9 repelling beads joined by 8 springs into a star with arms of 1, 1, 1, 1, 1 and 3 springs

Classical beads a to i move in three dimensions. Each of the springs ab, bc, bd, be, bf, bg, gh, hi has the energy r²/2, and each of the 36 pairs of beads adds 1/r², r being their distance. Springs can cross. Enclose the lowest energy E₀.

Bounds are rounded outwards (lower ones down, upper ones up), the best c down, and energies in other dimensions up. Unless stated otherwise, gaps come from the printed bounds, and shares of the gap are rounded so that they add up.

For any w > 0, 1/r² ≥ m(w) − wr²/2 with m = √(2w), and equality at w = 2/r⁴. Giving each pair a weight w leaves Σ m(w) plus a quadratic form in the positions, with the matrix Ω = L − L(w), where L is the springs' graph Laplacian and L(w) that of the weights. So Ω ⪰ 0 proves E₀ ≥ Σ m(w).

Equal weights. The degrees are 1, 6, 1, 1, 1, 1, 2, 2, 1, and det(λ − L) = λ(λ − 1)⁴(λ⁴ − 12λ³ + 41λ² − 44λ + 9). Its lowest nonzero root, 0.265, must cover the eigenvalue 9w of L(w), so w = 0.02944 (rounded down) and E₀ ≥ 8.73.

Paths. There are 8, 17, 6, 5 pairs at graph distances D = 1, 2, 3, 4. Try w = c/D⁴. By Cauchy–Schwarz a pair's r² is at most D times the sum of r² along a shortest path, so it loads each spring there by c/D³, shared equally among such paths. The loads, divided by c, are
bg: 1 + 6/8 + 6/27 + 5/64 = 2.0503
ab bc bd be bf: 1 + 5/8 + 1/27 + 1/64 = 1.6777
gh: 1 + 2/8 + 6/27 + 5/64 = 1.5503
hi: 1 + 1/8 + 1/27 + 5/64 = 1.2402
Loads up to 1 keep Ω ⪰ 0, so c ≈ 0.4877. The unrounded c gives m ≈ 0.9876, 0.2469, 0.1097, 0.0617 and E₀ ≥ 13.06. Testing Ω directly allows c = 0.6207, for 14.73.

Free weights. E is convex in the Gram matrix of the beads, so its minimum in 8 dimensions is easy to find, and its unrounded distances give the best w, here rounded down.
pairs | D | r | w | m | r in 3D
ab bc bd be bf | 1 | 1.428 | 0.481 | 0.9808 | 1.44–1.46
bg | 1 | 1.557 | 0.34 | 0.8246 | 1.58
gh | 1 | 1.345 | 0.611 | 1.1054 | 1.35
hi | 1 | 1.252 | 0.813 | 1.2751 | 1.25
ac ad ae af cd ce cf de df ef | 2 | 2.187 | 0.0874 | 0.4181 | 1.99–2.87
ag cg dg eg fg | 2 | 2.358 | 0.0646 | 0.3594 | 2.19–3.03
bh | 2 | 2.902 | 0.0282 | 0.2375 | 2.93
gi | 2 | 2.597 | 0.0439 | 0.2963 | 2.60
ah ch dh eh fh | 3 | 3.537 | 0.0127 | 0.1594 | 3.33–4.38
bi | 3 | 4.154 | 0.00671 | 0.1158 | 4.18
ai ci di ei fi | 4 | 4.715 | 0.00404 | 0.0899 | 4.49–5.64
Ω has the diagonal 0.088, 3.22, 0.088, 0.088, 0.088, 0.088, 0.682, 0.484, 0.116, and exact elimination finds only the positive pivots 0.09, 0.161, 0.001, 0.001, 0.0009, 0.0008, 0.1, 0.006. So E₀ ≥ 15.98. Weights of 14 digits (<0.01 s) give 15.99, and with the best of 150 descents in 3D,
15.99 ≤ E₀ ≤ 16.26.

Relative to the upper bound, the gap is 46% with equal weights, 20% with paths, 9.4% with the best c and 1.7% with free weights. The relaxed optimum spans 5 dimensions (numerically), with Σx² = 23.5, 2.39, 2.39, 2.39, 2.39 along its principal axes. The trial has Σx² = 25.3, 4.12, 4.12. Of the gap, from unrounded values, under 0.1% is the quadratic form Ω, and the tangents lose over 99.9%, led by the rows of ac (65.5%), ag (23.7%) and ah (7.4%). The best energies found in 1D (24.70) and in 2D (17.24) obey the same bound.